Bounding an observable with 2-RDM conditions: 7 electrons in 6 orbitals of ON···H···H with H1 1.18 Å from N and 1.17 Å from H4

The reacting complex ON···H···H, with H1 1.18 Å from N and 1.17 Å from H4, in a straight line. It lies in the xy plane. Bond lengths in Å: N–O 1.20. We keep 7 electrons in 6 localized ROHF/6-31G* orbitals of the doublet, and freeze the other 10. Filled in the mean field: 1 = sp(N), 2 = πz(N–O), 3 = σ(H1–N). Half filled: 4 = p(N) − s(H4). Empty: 5 = πz*(N–O), 6 = σ*(H1–N).

H = Σ h_pq E_pq + ½ Σ (pq|rs)(E_pq E_rs − δ_qr E_ps), where E_pq = a_p†a_q + b_p†b_q, and a and b annihilate up and down electrons. Our bounds are for this finite model, defined by these rounded integrals, with h_pq = h_qp, (pq|rs) = (qp|rs) = (rs|pq) and all others zero. Repulsion integrals under 12 were replaced by their mean field. All energies are in millihartree.
h11 = −3595, h22 = −3062, h33 = −3445, h44 = −2220, h55 = −2998, h66 = −2519, h13 = −260, h14 = 88, h16 = 137, h25 = −434, h34 = −419, h36 = 264, h46 = 462
(11|11) = 783, (11|22) = 445, (11|33) = 481, (11|44) = 298, (11|55) = 549, (11|66) = 467, (22|22) = 584, (22|33) = 384, (22|44) = 257, (22|55) = 571, (22|66) = 367, (33|33) = 645, (33|44) = 388, (33|55) = 440, (33|66) = 610, (44|44) = 500, (44|55) = 277, (44|66) = 414, (55|55) = 614, (55|66) = 422, (66|66) = 621
(12|12) = 32, (13|13) = 34, (14|14) = 31, (15|15) = 69, (16|16) = 32, (23|23) = 12, (25|25) = 184, (34|34) = 84, (35|35) = 20, (36|36) = 149, (46|46) = 83, (56|56) = 16
(11|13) = 15, (11|14) = −74, (11|16) = −24, (11|25) = 156, (11|34) = 120, (11|36) = −110, (11|46) = −111, (22|14) = −31, (22|25) = −56, (22|34) = 83, (22|36) = −66, (22|46) = −84, (33|13) = 53, (33|14) = 15, (33|16) = −50, (33|25) = 102, (33|34) = 88, (33|36) = 21, (33|46) = −68, (44|14) = 38, (44|25) = 34, (44|34) = −58, (44|46) = 73, (55|13) = 21, (55|14) = −37, (55|16) = −24, (55|25) = 16, (55|34) = 105, (55|36) = −91, (55|46) = −102, (66|13) = 37, (66|14) = 15, (66|16) = −41, (66|25) = 92, (66|34) = 56, (66|36) = 42, (66|46) = −44
(12|15) = 46, (12|35) = 12, (13|14) = 17, (13|16) = −30, (13|25) = 16, (13|34) = 20, (13|46) = −12, (14|16) = −16, (14|34) = −23, (14|36) = 18, (14|46) = 26, (15|23) = 12, (15|35) = 18, (15|56) = −17, (16|25) = −17, (16|34) = −16, (16|46) = 13, (23|35) = 15, (25|34) = 36, (25|36) = −36, (25|46) = −25, (34|36) = −48, (34|46) = −72, (35|56) = −15, (36|46) = 35

We want two-sided bounds on A = E52, the one-electron density matrix element between πz(N–O) and πz*(N–O), in the lowest doublet. Which conditions matter for it? The variational 2-RDM (two-electron reduced density matrix) lower bound, or bootstrap, is a semidefinite program. Its unknowns are the one- and two-body moments (expectation values), and it minimizes ⟨H⟩ under conditions that the true state meets. The moments that it finds, the minimizer, need not be those of any state. They can be taken real, and averaged over spin rotations and the changes of orbitals' signs that leave H unchanged. For an open shell, averaging over rotations makes the program smaller but the bound weaker. We start with the sum rules ⟨N⟩ = 7, ⟨E_pq N⟩ = 7⟨E_pq⟩ and ⟨S²⟩ = ¾, and with ⟨O†O⟩ ≥ 0 for every O that removes two electrons (the P condition), adds two (Q) or moves one (G). To bound A, we minimize ⟨A⟩ or ⟨−A⟩ instead, with the ceiling ⟨H⟩ ≤ −13638.36, which is just above the energy of the trial state. At each step we try further conditions, going on to larger ones, up to a limit, if none gains much. We shortlist them by their results, and from that list keep the cheapest that narrows the range at least two thirds as much as the best. Tables also give the gain in the energy bound.

For orbital 1, say, α1 = a1†a1, β1 = b1†b1, α1′ = 1 − α1, n1 = E11, m1 = 2 − n1, S1 is its spin, and s1 and d1 project on single and double occupation. A configuration lists the number of electrons in each orbital. We compare with a trial state, here the lowest doublet eigenvector, at −13638.371. Its main configurations, with their weights rounded down, are 222100 90.9%, 202120 4.7%, 221101 1.3%, 220102 0.72%, 221200 0.38%, 122101 0.31%. Numbers are computed in floating point unless they are called proved. Proved bounds are rounded outwards. Unproved energies and gains can be off by 1 in their last digit, as we round them so that they add up. Working uses the printed numbers, an expectation value given without working uses the unrounded moments, and a 0 may be a small number rounded.

The trial state has ⟨A⟩ = 0.0456. Adding λA to H, made Hermitian, would change its energy by λ⟨A⟩ − ½χλ² to second order, with χ = 1.02 per hartree. So actual states with a small extra energy g can shift ⟨A⟩ by about √(2χg). P, Q and G bound the energy by −13650.169, which is g = 11.809 below the ceiling, and that suggests a range of ±0.1552. Diagonalizing H + λA for all λ shows that actual doublet states within that g shift it by −0.1603 and +0.1525 at most.

Step 1. The range is −0.1148 to 0.1974, a width of 0.3122. We always look at the end that is further from the trial state's value. Here that is the lower end, the minimizer of ⟨A⟩. We show a few of the moments, rounded, in units of 10⁻⁴. We mostly pick ones that differ a lot from the trial state's, or that A or a test below depends on.
moment | meaning | trial state | minimizer
d6 | σ*(H1–N) doubly occupied | 87 | 173
m3n6 | holes in σ(H1–N) times electrons in σ*(H1–N) | 506 | 704
S2·S4 | spin correlation of πz(N–O) and orbital 4 | −1 | 86
S4·S5 | spin correlation of orbital 4 and πz*(N–O) | 0 | 203
E52 | an electron from πz(N–O) to πz*(N–O) | 456 | −1148
E63² | a pair from σ(H1–N) to σ*(H1–N) | −1717 | −2096
E52m2 | an electron from πz(N–O) to πz*(N–O), times holes in πz(N–O) | −146 | 259
Against the trial state, the minimizer changes the terms of H that move no electrons by +12.29. Among the others, it saves most on moving a pair from σ(H1–N) to σ*(H1–N) (−5.64), then an electron from σ(H1–N) to orbital 4 (−3.46), then a pair from sp(N) to πz*(N–O) (−3.19).

In the first two steps we search separately for broken equations ⟨[H, E_pq]⟩ = 0, and may reserve a numbered test for one of them, even if other kinds of test promise more. To find the other numbered tests, we scan thousands of simple inequalities at the minimizer, and pick a few that it breaks, favouring short ones with a large estimated gain.

(1) An eigenstate's energy doesn't change to first order when πz(N–O) is rotated into πz*(N–O), so ⟨[H, E52]⟩ = 0. We write out the commutator's largest terms, with the moments as plain numbers, and add the others last.
⟨[H, E52]⟩ = ⟨714 E52 + 72 E52² + 144 E43 − 355 E52m2 − 325 E52n5 − 189 m3 + 184 n6 + …⟩ = 714(−0.1148) + 72(−0.3814) + 144(−0.0701) − 355(0.0259) − 325(0.0262) − 189(0.0428) + 184(0.0427) + 9.2 ≈ −128.26, which is impossible.

(2) The spin of orbital 4 can couple to σ*(H1–N) only while that holds one electron, and S4·S6 is −¾ in a singlet and ¼ in a triplet. So S4·S6 ≥ −¾ s6.
⟨¾ s6 + S4·S6⟩ = ¾(81) + (−170) ≈ −109, which is impossible. The trial state gives 58.

(3) X = α4 + α6 − α3′ takes integer values, so X(X − 1) ≥ 0.
⟨½X(X − 1)⟩ = ⟨α3′ − α3′α4 − α3′α6 + α4α6⟩ = 214 − 177 − 175 + 40 = −98, which is impossible. The trial state gives 4.9.

Erdahl's T1 condition is ⟨O†O + OO†⟩ ≥ 0 for any sum O of products of three annihilators. The three-body terms cancel. T2 is like T1, but for products of a creator followed by two annihilators. T2′ extends T2 by letting each of its two squares add its own single annihilators, on any of the same orbitals, to O. Braces limit O to some orbitals. Three sets in braces give the orbitals for each of O's three factors. We can ask that a few orbitals have a positive reduced density matrix, with only the electron numbers and spins that the other orbitals can complete. Its higher moments are new unknowns, shared with any other condition on those orbitals. The Brillouin conditions are ⟨[H, E_pq]⟩ = 0, which holds in any eigenstate.
A condition's cost is its number of Lagrange multipliers: one for an equation or inequality, and r(r + 1)/2 for each spin block with r rows, which makes 2034 for P, Q and G.
To search for good orbitals for a type of condition, we estimate the gains of many choices for the end that we look at, solve with up to three of the most promising, and list the best for that end. Other candidates may just take the orbitals of a numbered test. In all we solve with 16 conditions, and list 9.
condition | cost | energy gain | least ⟨A⟩ | greatest ⟨A⟩ | width
(3) alone | 1 | 3.112 | −0.0907 | 0.1764 | 0.2671
(1) alone | 1 | 0.000 | −0.0027 | 0.0943 | 0.0970
Brillouin conditions | 15 | 0.000 | 0.0082 | 0.0880 | 0.0798
(3) for every choice of orbitals | 20 | 3.112 | −0.0907 | 0.1764 | 0.2671
(2) for every choice of orbitals | 30 | 1.224 | −0.1061 | 0.1892 | 0.2953
T1 on {3,4,6} | 37 | 3.374 | −0.0887 | 0.1743 | 0.2630
T2 on {4,6} | 39 | 0.940 | −0.1099 | 0.1896 | 0.2995
density matrix of {3,4,6} | 104 | 4.871 | −0.0764 | 0.1617 | 0.2381
T2′ on {3,6}†{4}{1,3,6} | 231 | 3.354 | −0.0892 | 0.1746 | 0.2638
The Brillouin conditions close 0% of the energy gap, but 74% of the range. We keep (1) alone.

Step 2. We look at the upper end, the minimizer of ⟨−A⟩.
moment | meaning | trial state | minimizer
s4 | orbital 4 singly occupied | 9883 | 9164
S3·S4 | spin correlation of σ(H1–N) and orbital 4 | −60 | −317
S4·S6 | spin correlation of orbital 4 and σ*(H1–N) | −103 | −242
E43 | an electron from σ(H1–N) to orbital 4 | −762 | −1760
E52 | an electron from πz(N–O) to πz*(N–O) | 456 | 943

(4) W = 2 S4·S6 + S5·S6 vanishes unless σ*(H1–N) has an unpaired electron. If only orbital 4 has one too, W ≥ −3/2, and if only 5 has, W ≥ −¾. If both have, W is ¾ in the quartet and −¾ ± ½√3 in the doublets. So, rounding down, W ≥ −(13/8) s6.
⟨(13/8) s6 + 2 S4·S6 + S5·S6⟩ = (13/8)(104) + 2(−242) + (−29) = −344, which is impossible. The trial state gives 143.

(5) X = α4 + α6 − α1′ − α3′ takes integer values, so X(X − 1) ≥ 0.
⟨½X(X − 1)⟩ = ⟨α1′ + α3′ + α1′α3′ − α1′α4 − α1′α6 − α3′α4 − α3′α6 + α4α6⟩ = 211 + 409 + 28 − 188 − 69 − 363 − 197 + 27 = −142, which is impossible. The trial state gives 12.5.

Doublet or quartet limits O to that spin. A triangle inequality says that the probabilities of an occupation pattern on three spin orbitals and of its opposite have a nonnegative sum. The stability condition is ⟨[O†, [H, O]]⟩ ≥ 0 for every combination O of the E_pq, which keeps N and S and so can't lower the energy.
We solve with 11 conditions, and list 9.
condition | cost | energy gain | least ⟨A⟩ | greatest ⟨A⟩ | width
(5) alone | 1 | 1.446 | −0.0010 | 0.0885 | 0.0895
(4) alone | 1 | 0.397 | −0.0025 | 0.0914 | 0.0939
T1 on {3}{4}{6} | 4 | 3.112 | 0.0051 | 0.0863 | 0.0812
Brillouin conditions | 15 | 0.000 | 0.0082 | 0.0880 | 0.0798
T2′ on {4,6} | 81 | 0.940 | −0.0020 | 0.0905 | 0.0925
(4) for every choice of orbitals | 120 | 0.990 | −0.0006 | 0.0910 | 0.0916
quartet T1 | 210 | 3.600 | 0.0058 | 0.0841 | 0.0783
all triangle inequalities | 440 | 3.162 | 0.0051 | 0.0852 | 0.0801
stability condition | 666 | 0.000 | −0.0027 | 0.0943 | 0.0970
We keep T1 on {3}{4}{6}.

Step 3. We look at the upper end, the minimizer of ⟨−A⟩.
moment | meaning | trial state | minimizer
d6 | σ*(H1–N) doubly occupied | 87 | 148
n5 | electrons in πz*(N–O) | 1098 | 1843
S4·S5 | spin correlation of orbital 4 and πz*(N–O) | 0 | 193
E31 | an electron from sp(N) to σ(H1–N) | 125 | 351
E52 | an electron from πz(N–O) to πz*(N–O) | 456 | 863

(6) While σ*(H1–N) holds one electron, the other orbitals have spin 0 or 1, to make ½ in all. Then S6·S = ½(S² + S6² − (S − S6)²) is ¾ or −¼. So S6·S ≥ −¼ s6.
⟨S6·S⟩ = ⟨¾ s6 + S1·S6 + S2·S6 + S3·S6 + S4·S6 + S5·S6⟩ = ¾(120) + 8 + 10 + (−16) + (−162) + (−24) = −94
⟨¼ s6 + S6·S⟩ = ¼(120) + (−94) = −64, which is impossible. The trial state gives 139.

(7) The spin of σ*(H1–N) can't pair fully with σ(H1–N) and orbital 4 at once. They have spin j ≤ 1, and its product with a spin ½ is at least −(j + 1)/2. So S6·(S3 + S4) ≥ −s6.
⟨s6 + S3·S6 + S4·S6⟩ = 120 + (−16) + (−162) = −58, which is impossible. The trial state gives 134.

We solve with 11 conditions, and list 9.
condition | cost | energy gain | least ⟨A⟩ | greatest ⟨A⟩ | width
(7) alone | 1 | 0.000 | 0.0051 | 0.0859 | 0.0808
(6) for every choice of orbitals | 6 | 0.036 | 0.0051 | 0.0861 | 0.0810
Brillouin conditions | 15 | 0.096 | 0.0150 | 0.0793 | 0.0643
(7) for every choice of orbitals | 60 | 0.033 | 0.0051 | 0.0859 | 0.0808
density matrix of {1,4,6} | 104 | 0.828 | 0.0059 | 0.0805 | 0.0746
quartet T2 on {1,3,6}†{1,4,6}{3,4,6} | 171 | 1.797 | 0.0077 | 0.0794 | 0.0717
density matrices of {1,4,6}, {3,4,6} and {4,5,6} | 312 | 2.311 | 0.0104 | 0.0774 | 0.0670
stability condition | 666 | 0.000 | 0.0051 | 0.0863 | 0.0812
T2 on {1,3,6}†{1,4}{1,3,6} | 681 | 1.966 | 0.0084 | 0.0798 | 0.0714
We keep the Brillouin conditions.

Step 4. We look at the upper end, the minimizer of ⟨−A⟩.
moment | meaning | trial state | minimizer
d6 | σ*(H1–N) doubly occupied | 87 | 155
n5 | electrons in πz*(N–O) | 1098 | 2117
S4·S5 | spin correlation of orbital 4 and πz*(N–O) | 0 | 178
E31 | an electron from sp(N) to σ(H1–N) | 125 | 352
E52 | an electron from πz(N–O) to πz*(N–O) | 456 | 793

(8) W = 3 S4·S6 − S2·S6 vanishes unless σ*(H1–N) has an unpaired electron. If only orbital 4 has one too, W ≥ −9/4, and if only 2 has, W ≥ −¼. If both have, W is ½ in the quartet and −½ ± ½√13 in the doublets. So, rounding down, W ≥ −(19/8) s6.
⟨(19/8) s6 + 3 S4·S6 − S2·S6⟩ = (19/8)(104) + 3(−155) − 7 = −225, which is impossible. The trial state gives 202.

(9) The spin of σ*(H1–N) can't pair fully with sp(N) and orbital 4 at once. They have spin j ≤ 1. So S6·(S1 + S4) ≥ −s6.
⟨s6 + S1·S6 + S4·S6⟩ = 104 + 7 + (−155) = −44, which is impossible. The trial state gives 117.

We solve with 15 conditions, and list 8.
condition | cost | energy gain | least ⟨A⟩ | greatest ⟨A⟩ | width
(8) alone | 1 | 0.029 | 0.0150 | 0.0783 | 0.0633
(9) for every choice of orbitals | 60 | 0.038 | 0.0150 | 0.0788 | 0.0638
density matrix of {1,4,6} | 104 | 0.801 | 0.0160 | 0.0746 | 0.0586
doublet T2 on {1,3,6}†{1,4}{1,4,6} | 300 | 0.531 | 0.0153 | 0.0785 | 0.0632
all triangle inequalities | 440 | 0.101 | 0.0150 | 0.0779 | 0.0629
density matrix of {1,3,4,6} | 846 | 5.537 | 0.0278 | 0.0618 | 0.0340
T1 on {1,2,3,4,6} | 875 | 3.103 | 0.0209 | 0.0696 | 0.0487
T2′ on {1,3,4,6}†{3,4,6}{3,4,6} | 1068 | 2.495 | 0.0193 | 0.0705 | 0.0512
We keep the density matrix of {1,3,4,6}.

Step 5. We look at the lower end, the minimizer of ⟨A⟩.
moment | meaning | trial state | minimizer
m2 | holes in πz(N–O) | 1049 | 831
S2·S4 | spin correlation of πz(N–O) and orbital 4 | −1 | −135
S4·S5 | spin correlation of orbital 4 and πz*(N–O) | 0 | 81
E52 | an electron from πz(N–O) to πz*(N–O) | 456 | 278
E51² | a pair from sp(N) to πz*(N–O) | −931 | −1426

(10) This tests the amplitude for moving a pair from sp(N) to πz*(N–O) with the T1 operators u = a2a5b5 and v = a1b1a2, writing (u,v) for ⟨u†v + vu†⟩.
(u,u) = ⟨α2α5β5 + α2′α5′β5′⟩ = ⟨α2′ − α2′α5 − α2′β5 + α5β5⟩ = 416 − 415 − 396 + 433 = 38
(v,v) = ⟨α1β1α2 + α1′β1′α2′⟩ = ⟨1 − α1′ − β1′ − α2′ + α1′β1′ + α1′α2′ + β1′α2′⟩ = 10000 − 99 − 99 − 416 + 60 + 27 + 27 = 9500
(u,v) = ⟨a5†b5†b1a1⟩ = −713
For O = 13u + v, (O,O) = 169(38) + 9500 + 26(−713) = −2616, which is impossible. The trial state gives 1481.

We solve with 20 conditions, and list 10. From a long list like this one we also drop some at random, but never the best of all for that end.
condition | cost | energy gain | least ⟨A⟩ | greatest ⟨A⟩ | width
(10) alone | 1 | 0.027 | 0.0282 | 0.0618 | 0.0336
T1 on {1,2,5} | 37 | 0.209 | 0.0283 | 0.0614 | 0.0331
quartet T1 | 210 | 0.002 | 0.0278 | 0.0618 | 0.0340
T1 on {2,5}{4,6}{1,3,4,6} | 355 | 0.351 | 0.0298 | 0.0610 | 0.0312
stability condition | 666 | 0.000 | 0.0278 | 0.0618 | 0.0340
density matrix of {1,2,3,5} | 846 | 0.805 | 0.0305 | 0.0599 | 0.0294
T2 on {2,5}†{3,4,6}{1,3,4,5,6} | 1074 | 0.507 | 0.0300 | 0.0609 | 0.0309
all of T1 | 2695 | 1.194 | 0.0324 | 0.0583 | 0.0259
quartet T2 on {1,2,3,5,6}†{1,3,4,5,6}{2,3,4,5,6} | 2850 | 0.726 | 0.0307 | 0.0594 | 0.0287
T2 on {1,2,3,4,5,6}†{3,4,5}{2,3,4,5,6} | 9486 | 0.733 | 0.0306 | 0.0595 | 0.0289
We keep all of T1.

Step 6. We look at the lower end, the minimizer of ⟨A⟩.
moment | meaning | trial state | minimizer
m2 | holes in πz(N–O) | 1049 | 856
m2n5 | holes in πz(N–O) times electrons in πz*(N–O) | 2053 | 1674
S5·S6 | spin correlation of πz*(N–O) and σ*(H1–N) | 0 | 10
E52 | an electron from πz(N–O) to πz*(N–O) | 456 | 324
E51² | a pair from sp(N) to πz*(N–O) | −931 | −1303

(11) Let T = S2 + S5, the spin of πz(N–O) and πz*(N–O), and R = S − T. They must couple to spin ½, so T·S = ½(S² + T² − R²) is 0 if T² = 0, and otherwise has these ranges: T² = ¾, −¼ to ¾; T² = 2, −½ to 1. So T² − T·S ≥ 0.
⟨T·R⟩ = ⟨S1·S2 + S2·S3 + S2·S4 + S2·S6 + S1·S5 + S3·S5 + S4·S5 + S5·S6⟩ = 0 + 2 + 7 + (−10) + 4 + 4 + 1 + 10 = 18
With T·S = T² + T·R, ⟨T² − T·S⟩ = ⟨−T·R⟩ = −18, which is impossible. The trial state gives 0.5.

We solve with 16 conditions, and list 10.
condition | cost | energy gain | least ⟨A⟩ | greatest ⟨A⟩ | width
(11) alone | 1 | 0.060 | 0.0327 | 0.0583 | 0.0256
(11) for every choice of orbitals | 15 | 0.060 | 0.0327 | 0.0583 | 0.0256
T1 on {1,2,3,4} | 220 | 0.000 | 0.0324 | 0.0583 | 0.0259
all triangle inequalities | 440 | 0.000 | 0.0324 | 0.0583 | 0.0259
density matrix of {1,2,3,5} | 846 | 0.277 | 0.0335 | 0.0573 | 0.0238
quartet T2 on {1,2,3,5,6} | 1275 | 0.155 | 0.0332 | 0.0576 | 0.0244
density matrices of {1,2,3,5} and {2,3,5,6} | 1692 | 0.332 | 0.0339 | 0.0571 | 0.0232
quartet T2 on {1,2,3,5}†{1,3,4,5,6}{2,3,4,5,6} | 1830 | 0.200 | 0.0337 | 0.0577 | 0.0240
quartet T2 | 4095 | 0.257 | 0.0339 | 0.0573 | 0.0234
T2′ on {1,2,3,4,5}†{2,5}{1,2,3,5,6} | 4908 | 0.306 | 0.0338 | 0.0573 | 0.0235
We keep the density matrix of {1,2,3,5}.

For comparison, we add whole conditions to P, Q and G in place of ours.
condition | cost | energy gap | width | width with the Brillouin conditions too
all of T1 | 2695 | 4.451 | 0.1910 | 0.0405
all of T2′ | 30201 | 0.312 | 0.0513 | 0.0096

For the member of the multiplet with Sz = S, which S₊ annihilates, instead of the average over rotations, P, Q and G alone would cost 5772 and leave an energy gap of 4.668.

For the conditions that we kept, the Lagrange multipliers write A and −A as constants plus terms with nonnegative expectation values (sum-of-squares certificates, too long to print). Rounding them and the trial state, checking in exact arithmetic and rounding the result outwards proves 0.0334 ≤ ⟨A⟩ ≤ 0.0574.